Diffusion coefficient of a generalized exclusion process with up to 3 particles a site

Each site of an infinite chain holds 0 to 3 particles. Strings of adjacent sites change at these rates:
10 ⇌ 01: 1 both ways
11 ⇌ 02: 3/2 forward, 3 back
12 ⇌ 03: 2 both ways
20 ⇌ 11: 3 forward, 3/2 back
21 ⇌ 12: 1 both ways
22 ⇌ 13: 2 forward, 1 back
30 ⇌ 21: 2 both ways
31 ⇌ 22: 1 forward, 2 back
32 ⇌ 23: 1 both ways
In equilibrium the sites are independent, and 0, 1, 2, 3 have probabilities 27/38, 9/38, 3/76, 1/76. Particles are conserved, so there is no gap: if nothing else is conserved, hydrodynamics predicts that a wave of small wave number k relaxes at the rate Dk². Bound the Green–Kubo coefficient D.

Bounds are rounded outwards (lower ones down, upper ones up). Percentages come from the printed bounds, and the one after “at least” is rounded down.

The density is 27/76, and the particle number's variance per site is χ = 2235/5776. By the Varadhan–Spohn formula, Dχ is the infimum of ΣPc(d + δG)². The sum is over the forward moves, of probability P, rate c and particle displacement d, and δG is the change in any weighted count G of local patterns. G = 0 gives Dχ ≤ (243/1444) + (81/1444)(3/2) + (27/2888)(2) + (81/2888)(3) + (27/2888) + (9/5776)(2) + (27/2888)(2) + (9/2888) + (3/5776) = 2253/5776, so D ≤ 751/745.

Upper bounds. Let N count a pattern, with * for any site. Scaling one count optimally removes b²/A, where b = ΣPc·d·δG and A = ΣPc·δG². For G = N(12) − N(21), the flux Pc splits by (d, δG) as (1, −1): 0.07339, (1, 0): 0.2886, (1, 1): 0.02291, (1, 2): 0.005188. The distinct gains from a pattern of up to 2 sites that contains no 0, alone or less its mirror image:
G | b | A | D ≤
N(12) | −0.02005 | 0.06446 | 0.9920
N(13) | 27/219488 | 0.01315 | 1.009
N(23) | 0.0006151 | 0.002909 | 1.008
N(12) − N(21) | −0.04010 | 0.1171 | 0.9726
N(13) − N(31) | 27/109744 | 0.02324 | 1.009
N(23) − N(32) | 0.001230 | 0.006750 | 1.008
Together, N(12) − N(21) and N(23) − N(32) have A = [[976293/8340544,6237/2085136], [6237/2085136,56295/8340544]] and b = (−0.04010, 0.001230). The weights −A⁻¹b = (0.351, −0.338) remove b·A⁻¹b, and give D ≤ 0.9706.

Lower bounds. Take other reversible rates a, of either sign, on the same moves, such that forward minus backward rates in a window equal h(window less its last site) − h(window less its first). Then ΣPa·δG = 0 for every G, and Cauchy–Schwarz gives Dχ ≥ (ΣPad)²/Σ(Pa²/c).
With each rule padded to 2 sites, take a = 1 for 10→01, 1 for 11→02, 1 for 12→03, 2 for 20→11, 2 for 21→12, 1 for 30→21, −1 for 32→23, and otherwise 0. Then h = [1] + 2[2] + [3], where brackets test a pattern. So Dχ ≥ (1833/5776)²/(1677/5776), and D ≥ 0.8964.

Optimizing over all patterns, or all such rates, within a window:
sites | independent choices of a | D ≥ | D ≤ | seconds
2 | 3 | 0.8997 | 0.9706 | <0.01
3 | 3 | 0.8997 | 0.9699 | 0.07
4 | 24 | 0.9684 | 0.9699 | 1
5 | 78 | 0.9687 | – | 1

So 0.9687 ≤ D ≤ 0.9699, a width of 0.12% of the upper bound. The uncorrelated estimate G = 0 is too high by at least 3.9%. With the same rates at other densities (a on 4 sites, G on 3):
density | bound from G = 0 | D ≥ | D ≤
1515/40852 | 1.032 | 1.029 | 1.030
183/1630 | 1.062 | 1.051 | 1.052
7/6 | 0.7561 | 0.7037 | 0.7110
105/44 | 0.6317 | 0.6104 | 0.6133